Weighted clusters for the spin-1/2 Heisenberg model on a partly bond-decorated martini lattice, J = (1, 0.2)

Spins 1/2 sit on the infinite martini lattice with an extra site on each bond of one kind. Its 2D cell has seven sites (A1 to A3, B, C1 to C3), and B(0,−1) is B shifted by (0,−1) cells. Each cell's nine bonds form two symmetry classes:
class 1, J₁ = 1: A1–C1, A1–C2, A2–C1, A2–C3, A3–C2, A3–C3 (making hexagons)
class 2, J₂ = 0.2: A1–B(0,−1), A2–B, A3–B(−1,0) (original bonds, making three-arm stars)
H = Σ J Sᵢ·Sⱼ counts each bond once, with ħ = 1. Bound the ground-state energy per site, e.

Bounds are rounded outwards (lower ones down, upper ones up). Gaps and percentages come from the printed numbers.

Let c₁, c₂ be the means of ⟨S·S⟩ over each class. Then e = (6/7)c₁ + (3/35)c₂. Adding angular momenta shows 2c₁ ≥ −1 on a two-arm star (A1, C1, C2) and 2c₁ + c₂ ≥ −5/4 on a three-arm star (A1, C1, C2, B(0,−1)). Multiplying by 12/35 and 3/35 and summing gives e ≥ −0.4500.

Any state bounds e from above. These repeat a unit along the given cell vectors, perhaps with commuting or disjoint gates on top, so that interval arithmetic can evaluate them on the infinite lattice.
optimized unit | repeated by | e ≤
seven unentangled spins | (1,0) (0,1) | −0.2357
seven spins with 9 commuting gates exp(−iθSᶻSᶻ), one a bond, in local axes | (1,0) (0,1) | −0.3648
two 14-site clusters | (2,0) (0,2) | −0.4039
two 14-site clusters joined by four 4-site gates | (2,−2) (1,1) | −0.4050

For Anderson's cluster bound, spread one cell's total couplings, 6 for c₁ and 0.6 for c₂, over the matching terms in a cluster, to make an operator W. Averaged over its symmetry copies, ⟨W⟩ = 7e in the ground state, so e ≥ λ/7 for its lowest eigenvalue λ. The weights can be tuned, and other terms added with weights that cancel over equivalent places, since neither changes that average. These are five of 46 clusters tried with tuned weights, each the best trade-off of bound and simplicity in its size range, except IV, picked as a weaker contrast:
I, a class-1 bond with its three neighbours: A1, C1, C2, A2, B(0,−1)
II, A1 with two of its three neighbours and five further sites: A1, C1, C2, A2, A3, C3, B, B(−1,0)
III, a class-1 hexagon with its three neighbours: A1, C1, A2, C3, A3, C2, B, B(−1,0), B(0,−1)
IV, a dodecagon: A1, C2, A3, B(−1,0), A2(−1,0), C1(−1,0), A1(−1,0), B(−1,−1), A3(0,−1), C3(0,−1), A2(0,−1), B(0,−1)
V, C1 with its two neighbours and ten further sites: C1, A1, A2, C2, C3, A3, B(−1,0), B, B(0,−1), A3(1,0), A3(1,−1), C2(1,0), C3(1,−1)

The table has certified lower bounds on e, with the number of free weights in brackets. The gap is from a row's best bound to the best trial state's energy, relative to that energy's magnitude, 0.4050.
cluster | sites | bonds by class | equal weights | tuned weights | added pair terms | added four-site terms | gap | seconds
I | 5 | 3+1 | −0.4672 | −0.4342 (2) | −0.4333 (3) | −0.4333 (4) | 7.0% | <0.1
II | 8 | 6+2 | −0.4070 | −0.4064 (2) | −0.4055 (7) | −0.4054 (50) | 0.099% | 0.3
III | 9 | 6+3 | −0.4054 | none free | none free | none free | 0.099% | <0.1
IV | 12 | 6+6 | −0.4565 | none free | none free | none free | 13% | 0.1
V | 13 | 8+5 | −0.4645 | −0.4054 (5) | −0.4054 (18) | not run | 0.099% | 2
The 9 sites of III beat the 12 of IV by 0.0511.

Number the sites of III from 1 to 9. Equal weights put 1 for c₁ on 1–2, 1–6, 2–3, 3–4, 4–5, 5–6; 0.2 for c₂ on 1–9, 3–7, 5–8. For total Sᶻ = 1/2, 3/2, 5/2, 7/2, 9/2, W's lowest levels are −2.8372, −2.8372, −2.0775, −0.4039, 1.6500. Interval Cholesky factorization proves W ≥ −2.8372, so e ≥ −0.4054.

So −0.4054 ≤ e ≤ −0.4050. Quantum Monte Carlo on 1008 sites at temperature 1/240 (after a run at 1/40 came out above the upper bound) gives an uncertified −0.4052 ± 0.0001.

Reusing cluster III, without added terms, at other values of J₂ gives these bounds, beside its uncertified means:
J₂ | e ≥ | c₁ | c₂
−0.4 | −0.4142 | −0.46 | 0.14
−0.2 | −0.4044 | −0.46 | 0.09
0 | −0.4004 | −0.47 | 0.00
0.4 | −0.4208 | −0.44 | −0.24
0.6 | −0.4456 | −0.42 | −0.34
1 | −0.5157 | −0.37 | −0.47
Used as a trial state at another J₂, the original ground state has energy e + ((3/7)c₂)(J₂ − 0.2), which can't be below that row's bound. Since e ≤ −0.4050, J₂ = 0.4 gives c₂ ≥ (−0.4208 + 0.4050)/(3/35) ≥ −0.185 and J₂ = 0 gives c₂ ≤ (−0.4004 + 0.4050)/(−3/35) ≤ −0.053.